A strict-correlation bound on the ground state of three electrons hopping on 10 sites of a square lattice

A finite lattice model has three spin-polarized electrons, at most one per site. The sites are A (1,0), B (1,1), C (2,1), D (0,2), E (1,2), F (2,2), G (3,2), H (1,3), J (2,3), K (3,3):

    A
    B C
  D E F G
    H J K

The Coulomb pair energy 60/r is rounded to w = 60, 42, 30, 27, 21, 20, 19, 17 at squared distances r² = 1, 2, 4, 5, 8, 9, 10, 13. An attraction −w to E (−90 on the site itself) gives the rounded site energies v = A −30, B −60, C −42, D −60, E −90, F −60, G −30, H −60, J −42, K −27. With n_i counting the particles on site i, the Hamiltonian is Ĥ = T + Σ v_i n_i + W, where W is the total repulsion and T hops with amplitude −t = −20 along the bonds AB, BC, BE, CF, DE, EF, EH, FG, FJ, GK, HJ, JK. E₀ is its lowest eigenvalue.

Bounds are rounded outwards (lower ones down, upper ones up). Gaps come from the printed numbers.

The pair energies are
   B  C  D  E  F  G  H  J  K
A 60 42 27 30 27 21 20 19 17
B    60 42 60 42 27 30 27 21
C       27 42 60 42 27 30 27
D          60 30 20 42 27 19
E             60 30 60 42 27
F                60 42 60 42
G                   27 42 60
H                      60 30
J                         60

Upper bounds. Without hopping, the best configuration (list of occupied sites) is AEK, with repulsion 30 + 17 + 27 = 74 and site energy −147, so E₀ ≤ −73. A trial vector from diagonalizing 120 states gives E₀ ≤ −165.77, with ⟨n⟩ = A 0.27, B 0.50, C 0.18, D 0.35, E 0.52, F 0.21, G 0.21, H 0.20, J 0.28, K 0.29 (rounding makes them total 3.01). Gaps are relative to the 92.77 that hopping gains.

Lower bounds. For any potential u, Ĥ = (T + Σ (v_i + u_i) n_i) + (W − Σ u_i n_i). The first part describes free fermions, and is at least the sum of its lowest filled levels, which are rounded down here. The second is classical, and is at least its minimum over the 120 configurations.
1. Take u = 0. The filled levels sum to −122.86 − 82.36 − 76.91 = −282.13. The classical minimum is 63, at ADK. So E₀ ≥ −219.13 (gap 58%).
2. Take u = −v, which leaves bare hopping. The filled levels sum to −55.48 − 32.97 − 21.41 = −109.86. The classical minimum is 74 − 147 = −73, at AEK. So E₀ ≥ −182.86 (gap 18%).
3. Take the mean field of the trial occupations, Σ_{j≠i} w_ij ⟨n_j⟩, rounded and shifted: u = (2, 22, 31, 11, 32, 46, 11, 26, 21, 0). The filled levels sum to −93.52 − 61.87 − 56.24 = −211.63. The classical minimum is 89 − 74 = 15, at AFH. So E₀ ≥ −196.63 (gap 33%).
4. Maximize over u, which is Kohn–Sham theory with the strictly correlated functional, and round: u = (0, 34, 22, 31, 60, 44, 14, 31, 26, 9). The filled levels sum to −78.62 − 54.91 − 46.87 = −180.40. The classical minimum is 91 − 86 = 5, at AEJ (tied with 9 others). So E₀ ≥ −175.40 (gap 10%).

Before u is rounded, mixtures of the free ground states and of the classical minima share one density, A 0.28, B 0.45, C 0.22, D 0.26, E 0.48, F 0.26, G 0.23, H 0.29, J 0.27, K 0.25 (uncertified; rounding makes them total 2.99). The determinant of the filled levels is itself a trial state, with energy at most −163.0. The gap of 9.63 has two sources: the trial vector lies 1.93 above step 4's sum of levels and 7.70 above its classical minimum. Eight of the vector's likeliest configurations are
configuration | repulsion W | Σu | W − Σu above its minimum | probability
BEK | 60 + 21 + 27 = 108 | 103 | 0 | 0.068
BEJ | 60 + 27 + 42 = 129 | 120 | 4 | 0.059
BDJ | 42 + 27 + 27 = 96 | 91 | 0 | 0.051
BEG | 60 + 27 + 30 = 117 | 108 | 4 | 0.048
AEK | 30 + 17 + 27 = 74 | 69 | 0 | 0.042
AEJ | 30 + 19 + 42 = 91 | 86 | 0 | 0.041
BDK | 42 + 21 + 19 = 82 | 74 | 3 | 0.038
BDF | 42 + 42 + 30 = 114 | 109 | 0 | 0.038

Changing the hopping, with u optimized anew and each gap relative to that hopping's gain:
t | E₀ ≥, with u = 0 | E₀ ≥, best u | E₀ ≤ | gap
1 | −147.4 | −75.31 | −74.03 | 124%
3 | −150.0 | −84.76 | −80.14 | 65%
10 | −172.6 | −121.37 | −113.56 | 19%
20 | −219.2 | −175.40 | −165.77 | 10%
30 | −270.5 | −229.79 | −219.21 | 7.2%
100 | −648.9 | −613.19 | −600.42 | 2.4%